The 5dσ level of an electron and the charges 5 and −2 at R = 15 bohr

An electron in ℝ³ has H = −½Δ − 5/r_A + 2/r_B in atomic units, with A and B fixed 15 apart. In ξ = (r_A+r_B)/15 and η = (r_B−r_A)/15, 5dσ has axial angular momentum m = 0, 2 nodes in ξ and 2 nodes in η. We enclose the 5dσ eigenvalue E.

Bounds are rounded outwards (lower ones down, upper ones up). Gaps and percentages come from the printed numbers, unless stated otherwise.

At R = 0 the level is the 5d state of charge 3, at −9/50. At large R, 5dσ becomes A's n = 5 parabolic state with n₁ = 2, n₂ = 2, at −1/2. The multipole series −1/2 + 2/R − 24/R³ estimates −0.3738, without proof.

With E = −(2/225)p², 2r_Ar_B(H−E) splits into
X = −∂(ξ²−1)∂ + p²(ξ²−1) − 45ξ on ξ > 1 and Y = −∂(1−η²)∂ + p²(1−η²) − 105η on |η| < 1.
Let α be X's third eigenvalue, and β Y's third. Both grow with p, and they cancel at the p of 5dσ. So any p and λ with α ≥ λ ≥ −β prove E ≥ −(2/225)p², and the reverse inequalities prove the reverse.

For a lower bound take p = 7 and λ = 20, and put ν = 45/2p = 45/14 and x = 14(ξ−1). Expand in Laguerre functions, f = e^(−x/2) Σ cₖLₖ(x). X is the diagonal 28(k+1/2) − ν(ν−1) − 45, plus D†D with D = x d/dx + x/2 − 31/14. D†D is a sum of squares that link neighbouring k. Dropping the squares that reach k ≥ 4 can only lower X − 20. It leaves a diagonal tail ≥ 53.8 and this form, exact in the proof and rounded here:
−58.12c₀² − 30.12c₁² − 2.117c₂² + 25.88c₃² + (2.214c₀ + c₁)² + (1.214c₁ + 2c₂)² + (0.2143c₂ + 3c₃)².
Gaussian elimination, here and below on the exact form, gives the pivots −53.2 (c₀), −27.6 (c₁), 2.14 (c₂), 34.7 (c₃). Each negative one counts an eigenvalue under λ, and with 2 negative pivots, α ≥ 20.

On series Σ (2l+1)uₗPₗ(η) of Legendre polynomials, Y + 20 has the form Σ [(2l+1)(l²+l−85)uₗ² + 105(l+1)(uₗ−uₗ₊₁)² + 49(l+1)(l+2)(uₗ−uₗ₊₂)²/(2l+3)]. Dropping the squares that reach l ≥ 10 leaves a tail ≥ 25 and this symmetric 10×10 band matrix:
l | diagonal | to l+1 | to l+2 | pivot
0 | 52.67 | −105 | −32.67 | 52.7
1 | 124.8 | −210 | −58.8 | −84.5
2 | 246.7 | −315 | −84 | 1122
3 | 391.7 | −420 | −108.9 | 419
4 | 577.6 | −525 | −133.6 | 132
5 | 817.2 | −630 | −158.3 | −2292
6 | 1123 | −735 | −182.9 | 1698
7 | 1506 | −840 | −207.5 | 1270
8 | 1747 | −945 | – | 1076
9 | 1248 | – | – | 102
With 2 negative pivots, β ≥ −20 and E ≥ −(2/225)(7)² ≥ −0.436.

For an upper bound keep every square, but set the coefficients with k ≥ 4 or l ≥ 10 to zero, which can only raise α and β. At p = 6.3, λ = 14 and ν = 25/7, X − 14 gives
−55.58c₀² − 30.38c₁² − 5.184c₂² + 20.02c₃² + (2.571c₀ + c₁)² + (1.571c₁ + 2c₂)² + (0.5714c₂ + 3c₃)² + (−0.4286c₃)²,
with pivots −49.0 (c₀), −26.8 (c₁), −0.488 (c₂), 35.2 (c₃), so α < 14. Y + 14 gives Σ [(2l+1)(l²+l−91)uₗ² + 105(l+1)(uₗ−uₗ₊₁)² + 39.69(l+1)(l+2)(uₗ−uₗ₊₂)²/(2l+3)]:
l | diagonal | to l+1 | to l+2 | pivot
0 | 40.46 | −105 | −26.46 | 40.5
1 | 95.63 | −210 | −47.63 | −177
2 | 194.5 | −315 | −68.04 | 616
3 | 317.8 | −420 | −88.2 | 237
4 | 482.3 | −525 | −108.2 | −366
5 | 700.4 | −630 | −128.2 | 1974
6 | 984.4 | −735 | −148.2 | 925
7 | 1346 | −840 | −168.1 | 709
8 | 1798 | −945 | – | 469
9 | 2352 | – | – | −624
With 3 negative pivots, β < −14 and E < −0.352.

Keeping N Laguerre and L Legendre terms, and tuning p, gives these bounds on E. The spreads are the distances between the two bounds on α, and on β, at the true p.
N | L | α spread | β spread | lower | upper | gap/(−E) | time
0 | 0 | – | – | −1.87 | none | – | 4 ms
4 | 4 | 0.0006 | 150 | −1.22 | −0.04 | 315% | 8 ms
4 | 6 | 0.0006 | 81 | −0.772 | −0.200 | 153% | 10 ms
4 | 8 | 0.0006 | 30 | −0.557 | −0.307 | 67% | 7 ms
4 | 10 | 0.0006 | 8 | −0.413 | −0.361 | 14% | 8 ms
4 | 12 | 0.0006 | 0.8 | −0.3792 | −0.3737 | 1.5% | 9 ms
4 | 14 | 0.0006 | 0.03 | −0.37494 | −0.37476 | 0.048% | 8 ms
4 | 16 | 0.0006 | 0.0004 | −0.3747953 | −0.3747891 | 0.0017% | 9 ms
5 | 18 | 5×10⁻⁶ | 3×10⁻⁶ | −0.374790366 | −0.374790314 | 1.4×10⁻⁵% | 9 ms
The first row, with no squares, solves 10p + 22.5/p − 506.25/p² = 144. With long cuts but one whole group of squares omitted, the bound is −0.827 without 105(1−η) (121% too low), −0.597 without p²(1−η²) (59% too low) and −0.403 without D†D (7.5% too low). The estimate −0.3738 was 0.26% too high.

Uncertified, the eigenfunctions of X and Y for 5dσ have ⟨ξ⟩ = 1.371, ⟨ξ²⟩ = 1.965, ⟨η⟩ = 0.715 and ⟨η²⟩ = 0.549. So ⟨1/r_A⟩ = (2/15)(1.371 + 0.715)/(1.965 − 0.549) = 0.196, ⟨1/r_B⟩ = (2/15)(1.371 − 0.715)/(1.965 − 0.549) = 0.0618. Their unrounded values give ⟨−½Δ⟩ = 0.484 and, by the virial theorem, dE/dR = −0.0073.

Stretching the pair in 5dσ, cuts that reach a gap of 0.01% before rounding give:
R | p | N | L | E
8 | 3.1 | 4 | 12 | [−0.29659, −0.29656]
15 | 6.5 | 4 | 15 | [−0.37482, −0.37478]
25 | 11 | 4 | 19 | [−0.42175, −0.42173]
40 | 19 | 4 | 23 | [−0.45043, −0.45040]
60 | 29 | 3 | 28 | [−0.46682, −0.46678]
120 | 59 | 3 | 38 | [−0.48337, −0.48334]